The ground-state spin of spins 1 on a tetrahedron with a bridging site beside each edge

All 10 sites have spin s = 1. H = Σ J Sᵢ·Sⱼ over 18 bonds:
J = 4 on 1–2, 1–3, 1–4, 2–3, 2–4, 3–4
J = 1 on 1–5, 1–6, 1–7, 2–5, 2–8, 2–9, 3–6, 3–8, 3–10, 4–7, 4–9, 4–10
Without diagonalizing, which total spin from 0 to 10 has the least energy E(S)? M is the total Sᶻ.

Bounds are rounded outwards (lower ones down, upper ones up). Differences and the percentage come from the printed bounds.

Lieb–Mattis fails on the loop 1–2–3–1, with its 3 antiferromagnetic bonds. A best collinear state turns 3, 4, 5 down and frustrates 1–2, 1–6, 1–7, 2–8, 2–9, 3–4, for an energy −36 + 2×12 = −12 and |M| = 4. Others tie with it at |M| = 0 and 2.

S(A) sums the spins on the sites A, and a ⊗ b → c gives the sizes of two spins and of their sum. In a coupled state Sᵢ acts as gᵢS(A) (projection theorem), with g = 1 at first. Joining A to B adds the energy K times the product S(A)·S(B), where K = Σ J gᵢgⱼ over the bonds between them:
  Align S(1,2) to 2: g = 1/2, inner bonds 4×1 = 4.
  Align S(3,5) to 2: g = 1/2.
  Align S(6,8,10) to 3: g = 1/3.
  Align S(7,9) to 2: g = 1/2.
  S(1,2) with S₄, 2 ⊗ 1 → 1: product (2 − 6 − 2)/2 = −3, K = 2×4×(1/2) = 4, energy −12; g scales by (6 − 3)/2 = 3/2 and −1/2.
  S(1,2,4) with S(3,5), 1 ⊗ 2 → 1: product (2 − 2 − 6)/2 = −3, K = 2×4×(1/2)×(3/4) + 2×1×(1/2)×(3/4) + 4×(−1/2)×(1/2) = 2.75, energy −8.25; g scales by (2 − 3)/2 = −1/2 and 3/2.
  S(6,8,10) with S(7,9), 3 ⊗ 2 → 1: product (2 − 12 − 6)/2 = −8, K = 0, energy 0; g scales by (12 − 8)/2 = 2 and −1.
  S(1…5) with S(6…10), 1 ⊗ 1 → 0: product (0 − 2 − 2)/2 = −2, K = 2×1×(−3/8)×(2/3) + 2×1×(−1/2)×(−3/8) + 3×1×(2/3)×(3/4) + 2×1×(−1/2)×(1/4) + 1×(1/4)×(2/3) = 31/24, energy −31/12.
So min E ≤ 4 − 12 − 8.25 − 31/12 = −113/6, with S = 0. A matrix-product state certifies E(0) ≤ −20.969. Any sector with a lower bound above that is out.

Split H − 6M into solvable pieces, whose minima add up to a lower bound. M′ is a piece's own M:
  S₁·S(5,6,7) − 3M′ is least at 1 ⊗ 3 → 2: −4 − 3×2 = −10; likewise S₂·S(5,8,9), S₃·S(6,8,10) and S₄·S(7,9,10)
  2 S(1,2,3,4)² − 3M′ is least at spin 0: 2×0 − 3×0 = 0
The pieces' fields total 2×3 = 6 on every site. Subtract the squares' s(s+1) terms, 16. The sum is −4×10 − 16 = −56, so at M = S, E(S) ≥ −56 + 6S. That reaches −20.969 at S ≈ 5.84, and excludes S ≥ 6.

A moment bound minimizes ⟨H⟩ requiring only ⟨O†O⟩ ≥ 0 for spin polynomials O of a given degree (at degree 3, scalars and vectors on connected sites), and that S² acts as S(S+1) in the moments used. Optimality adds two facts about a sector's lowest state: ⟨[H, Sᵢ·Sⱼ×Sₖ]⟩ = 0, and ⟨[O, [H, O]]⟩ ≥ 0 for O = Σ c Sᵢ·Sⱼ. Certified bounds on E(S) (costs are for S = 0), with a dash where one wasn't run:
S | multiplets | degree 1 (5 moments, <0.1 s) ≥ | degree 2 (69, <0.1 s) ≥ | + optimality (69, 0.2 s) ≥ | + degree 3 (347, 0.8 s) ≥ | trial ≤
0 | 603 | −29.857 | −22.063 | −21.775 | −21.259 | −20.969
1 | 1585 | −29.689 | −22.060 | −21.837 | −21.338 | −20.805
2 | 2025 | −29.341 | −21.921 | −21.747 | −21.217 | −20.653
3 | 1890 | −28.787 | −21.592 | −21.459 | −20.908 | –
4 | 1398 | −27.980 | −21.060 | −20.938 | – | –
5 | 837 | −26.828 | −19.974 | – | – | –
The spins not listed are already excluded.

Degree 1 removes none; degree 2 removes S = 5; optimality removes S = 4; degree 3 removes S = 3. E(0) is enclosed to 0.29 (1.4% of 20.969). The bounds don't decide among S = 0, 1 and 2. The trial energy for S = 1 is 0.164 above that for 0, and E(1) is enclosed to 0.533.

Uncertified, symmetrized ⟨Sᵢ·Sⱼ⟩ at S = 0 in the last relaxation (trial state in brackets), for one bond of each symmetry class: −0.55 (−0.54) on 1–2, −0.67 (−0.66) on 1–5.